Testing eight moments of three qubits

X, Y, Z are Pauli matrices. Does any state have these means?
  (a) ⟨Y₁Y₂⟩ = −0.5, ⟨Y₂Y₃⟩ = −0.1, ⟨X₁X₂X₃⟩ = 0.5, ⟨X₁X₂Z₃⟩ = 0.1, ⟨X₁Z₂X₃⟩ = 0.7, ⟨X₁Z₂Z₃⟩ = 0.1, ⟨Z₁X₂Z₃⟩ = −0.4, ⟨Z₁Z₂X₃⟩ = 0.5
  (b) ⟨Y₁Y₂⟩ = 0, ⟨Y₂Y₃⟩ = −0.5, ⟨X₁X₂X₃⟩ = 0.9, ⟨X₁X₂Z₃⟩ = −0.3, ⟨X₁Z₂X₃⟩ = −0.3, ⟨X₁Z₂Z₃⟩ = 0.3, ⟨Z₁X₂Z₃⟩ = −0.1, ⟨Z₁Z₂X₃⟩ = −0.1
  (c) ⟨Y₁Y₂⟩ = −0.9, ⟨Y₂Y₃⟩ = 0.6, ⟨X₁X₂X₃⟩ = 0.3, ⟨X₁X₂Z₃⟩ = 0.8, ⟨X₁Z₂X₃⟩ = 0.4, ⟨X₁Z₂Z₃⟩ = −0.3, ⟨Z₁X₂Z₃⟩ = 0.1, ⟨Z₁Z₂X₃⟩ = 0.5
  (d) ⟨Y₁Y₂⟩ = 0.4, ⟨Y₂Y₃⟩ = 0, ⟨X₁X₂X₃⟩ = 0.5, ⟨X₁X₂Z₃⟩ = 0.5, ⟨X₁Z₂X₃⟩ = 0.1, ⟨X₁Z₂Z₃⟩ = 0.9, ⟨Z₁X₂Z₃⟩ = 0.4, ⟨Z₁Z₂X₃⟩ = −0.2

(a) For A = x₁·X₁ + x₂·iZ₁Y₂ + x₃·X₂X₃ + x₄·Z₂Z₃ + x₅·iX₁Y₃ with real x, every state has ⟨A†A⟩ = xᵀMx ≥ 0. Here Mᵢⱼ is the real part of ⟨Oᵢ†Oⱼ⟩, for the operators O in A:
  M₁₁ = 1; M₁₂ = ⟨Y₁Y₂⟩; M₁₃ = ⟨X₁X₂X₃⟩; M₁₄ = ⟨X₁Z₂Z₃⟩; M₁₅ = 0
  M₂₂ = 1; M₂₃ = −⟨Z₁Z₂X₃⟩; M₂₄ = ⟨Z₁X₂Z₃⟩; M₂₅ = 0
  M₃₃ = 1; M₃₄ = −⟨Y₂Y₃⟩; M₃₅ = −⟨X₁X₂Z₃⟩
  M₄₄ = 1; M₄₅ = ⟨X₁Z₂X₃⟩
  M₅₅ = 1
With the given numbers, M = [[1, −0.5, 0.5, 0.1, 0], [−0.5, 1, −0.5, −0.4, 0], [0.5, −0.5, 1, 0.1, −0.1], [0.1, −0.4, 0.1, 1, 0.7], [0, 0, −0.1, 0.7, 1]]. No principal 2 × 2 minor is negative. Completing squares,
  10xᵀMx = (1/10)(−x₃ + 7x₄ + 10x₅)² + (1/10)(10x₁ − 5x₂ + 5x₃ + x₄)² + (1/30)(15x₂ − 5x₃ − 7x₄)² + (1/3030)(x₃ + 101x₄)² + (3316/505)x₃².

No square has a negative coefficient, which proves nothing by itself. But the means are those of |↑↑↑⟩ + 2|↑↑↓⟩ − |↑↓↓⟩ + 2|↓↑↑⟩ + 3|↓↓↑⟩ + |↓↓↓⟩ (with Z = 1 on ↑), of squared norm 20.

(b) With the given numbers, M = [[1, 0, 0.9, 0.3, 0], [0, 1, 0.1, −0.1, 0], [0.9, 0.1, 1, 0.5, 0.3], [0.3, −0.1, 0.5, 1, −0.3], [0, 0, 0.3, −0.3, 1]]. Completing squares,
  10xᵀMx = (1/10)(10x₁ + 9x₃ + 3x₄)² + (1/10)(10x₂ + x₃ − x₄)² + (1/5)(3x₃ + 4x₄ + 5x₅)² + (1/5)(−7x₄ + 5x₅)² − 4x₄².

The squared forms are independent, so a negative coefficient makes xᵀMx negative for some x, and no state has these means. For example, A = 3X₁ + iZ₁Y₂ − 4X₂X₃ + 2Z₂Z₃ + 2iX₁Y₃ demands 34 + 6⟨Y₁Y₂⟩ − 24⟨X₁X₂X₃⟩ + 12⟨X₁Z₂Z₃⟩ + 8⟨Z₁Z₂X₃⟩ + 4⟨Z₁X₂Z₃⟩ + 16⟨Y₂Y₃⟩ + 16⟨X₁X₂Z₃⟩ + 8⟨X₁Z₂X₃⟩ ≥ 0, but 34 − 24·0.9 + 12·0.3 + 8·(−0.1) + 4·(−0.1) + 16·(−0.5) + 16·(−0.3) + 8·(−0.3) = −0.4.

(c) With the given numbers, M = [[1, −0.9, 0.3, −0.3, 0], [−0.9, 1, −0.5, 0.1, 0], [0.3, −0.5, 1, −0.6, −0.8], [−0.3, 0.1, −0.6, 1, 0.4], [0, 0, −0.8, 0.4, 1]]. Completing squares,
  10xᵀMx = (2/5)(−4x₃ + 2x₄ + 5x₅)² + (1/10)(10x₁ − 9x₂ + 3x₃ − 3x₄)² + (1/190)(19x₂ − 23x₃ − 17x₄)² + (8/6745)(−47x₃ + 71x₄)² − (192/71)x₃².

No state has these means: A = X₁ + 2iZ₁Y₂ + 2X₂X₃ + Z₂Z₃ + iX₁Y₃ demands 11 + 4⟨Y₁Y₂⟩ + 4⟨X₁X₂X₃⟩ + 2⟨X₁Z₂Z₃⟩ − 8⟨Z₁Z₂X₃⟩ + 4⟨Z₁X₂Z₃⟩ − 4⟨Y₂Y₃⟩ − 4⟨X₁X₂Z₃⟩ + 2⟨X₁Z₂X₃⟩ ≥ 0, but 11 + 4·(−0.9) + 4·0.3 + 2·(−0.3) − 8·0.5 + 4·0.1 − 4·0.6 − 4·0.8 + 2·0.4 = −0.4.

(d) With the given numbers, M = [[1, 0.4, 0.5, 0.9, 0], [0.4, 1, 0.2, 0.4, 0], [0.5, 0.2, 1, 0, −0.5], [0.9, 0.4, 0, 1, 0.1], [0, 0, −0.5, 0.1, 1]]. Completing squares,
  10xᵀMx = (1/10)(−5x₃ + x₄ + 10x₅)² + (2/5)(2x₁ + 5x₂ + x₃ + 2x₄)² + (1/210)(42x₁ + 21x₃ + 37x₄)² + (1/5)(5x₃ − 4x₄)² − (149/105)x₄².

No state has these means: A = 2X₁ − X₂X₃ − 2Z₂Z₃ demands 9 − 4⟨X₁X₂X₃⟩ − 8⟨X₁Z₂Z₃⟩ − 4⟨Y₂Y₃⟩ ≥ 0, but 9 − 4·0.5 − 8·0.9 = −0.2.